Quantum free energy of a sextic well with a negative quartic term at T = 1

With ħ and Boltzmann's constant 1, H = p²/2 + V on the whole line, and V = (1/2)x⁶ − x⁴ + x². Bound F = −T ln Z, where Z = tr e^(−H/T).

Bounds are rounded outwards (lower ones down, upper ones up), and the gaps between them come from the printed numbers, unless stated otherwise.

Take a Gaussian state centred at 0 with variances 3/8 in x and 4/3 in p. By Wick, ⟨x⁶⟩ = 405/512, ⟨x⁴⟩ = 27/64 and ⟨x²⟩ = 3/8, so ⟨H⟩ = 2/3 + 405/1024 − 27/64 + 3/8 = 3119/3072. The variances' product is (n + ½)² = 1/2, and that Bose occupation n gives the entropy S = (n + 1)ln(n + 1) − n ln n ≈ 0.5533. Any state has ⟨H⟩ − TS ≥ F (Gibbs–Bogoliubov), so F ≤ 0.4620.

Oscillator states |n⟩ of frequency 7/4 have ⟨H⟩ ≈ 0.233236n³ − 0.139942n² + 1.42310n + 0.653243, whose lowest values are 0.653, 2.170, 4.806, 9.960, 19.034. By Peierls's inequality their Boltzmann factors sum to at most Z, so all those with n ≤ 39 together give F ≤ 0.4420.

From below, V = (1/2)x² + P with P = ((1/2)x²)(x² − 1)² ≥ 0. Dropping P lowers every level, and leaves a harmonic well with floor 0 and ω² = 1. The floor plus T ln(2 sinh(ω/2T)), about 0.0413, gives F ≥ 0.0413.

Golden–Thompson, tr e^(A+B) ≤ tr e^A e^B, puts F above its classical value: Z ≤ √(T/2π) ∫e^(−V/T). The first factor is 0.39894, and interval arithmetic puts the integral at most 2.0007, so F ≥ 0.2254. Keeping ω²x²/2 with the kinetic energy, for ω = 3/2, Mehler's kernel gives Z ≤ √(ω/(2π sinh(ω/T))) ∫exp((κx² − V)/T) with κ = ω²/2 − Tω tanh(ω/2T) ≈ 0.1723. The first factor is 0.33484, and with κ unrounded the integral is at most 2.186, so F ≥ 0.3120.

Jensen's inequality for paths about their centroid (Feynman–Hibbs) smears V with variance 1/(12T) = 1/12 into (1/2)x⁶ − (3/8)x⁴ + (21/32)x² + 77/1152. The same formula then bounds Z from below, with an integral of at least 1.6982, so F ≤ 0.3894. Binding paths to their centroid with frequency ω = 2 (Feynman–Kleinert) cuts the variance to v = (T/ω²)(u coth u − 1) ≈ 0.07826, where u = ω/2T, and adds T ln(sinh u/u) − ω²v/2 ≈ 0.00492. The potential is then about 0.5x⁶ − 0.4131x⁴ + 0.6682x² + 0.06840. Unrounded, it gives an integral of at least 1.7076, so F ≤ 0.3839.

Another split, picked for its gap in a larger basis, is V = (43/8)x² − 75/8 + P with P = ((1/2)x² + 3/2)(x² − 5/2)². Now keep P, and let Π project on the harmonic well's lowest states. The levels of ΠHΠ bound F from above. Replacing P by the smaller PΠ(ΠPΠ)⁻¹ΠP (Bazley–Fox) bounds it from below, and changes only finitely many harmonic levels, so the rest sum exactly. Gaps are relative to the estimated mean energy above V's minimum, Δ ≈ 0.996.
states | F ≥ | F ≤ | gap/Δ | time
2 | −1.636 | 0.780 | 243% | <0.01 s
4 | 0.321 | 0.436 | 12% | <0.01 s
6 | 0.3692 | 0.3778 | 0.86% | <0.01 s
8 | 0.3711 | 0.3755 | 0.44% | <0.01 s
12 | 0.37215 | 0.37238 | 0.023% | <0.01 s
16 | 0.372187 | 0.372201 | 0.0014% | <0.01 s
24 | 0.3721900 | 0.3721902 | 2.0×10⁻⁵% | <0.01 s
With 8 states the first levels lie in [0.620, 0.623], [2.032, 2.037], [3.94, 4.01], [6.45, 6.55], [9.29, 9.69]. With the first split, 12 states would leave an unrounded gap of 1.7% of Δ. That split's harmonic bound beats the first row's lower bound.

These are the bounds on F over a range of temperatures, with each simple method's parameters chosen anew.
T | harmonic: F ≥ | classical: F ≥ | Mehler: F ≥ | 24 states | Gaussian: F ≤ | Peierls: F ≤ | Hibbs: F ≤ | Kleinert: F ≤
4 | −4.619 | −3.244 | −3.194 | [−3.132, −3.131] | −2.612 | −2.863 | −3.128 | −3.129
2 | −1.219 | −0.630 | −0.566 | [−0.499, −0.498] | −0.274 | −0.361 | −0.491 | −0.492
1 | 0.041 | 0.225 | 0.312 | [0.372, 0.373] | 0.462 | 0.442 | 0.390 | 0.384
1/2 | 0.427 | 0.417 | 0.537 | [0.591, 0.592] | 0.631 | 0.628 | 0.632 | 0.610
1/4 | 0.495 | 0.383 | 0.560 | [0.619, 0.620] | 0.650 | 0.649 | 0.785 | 0.645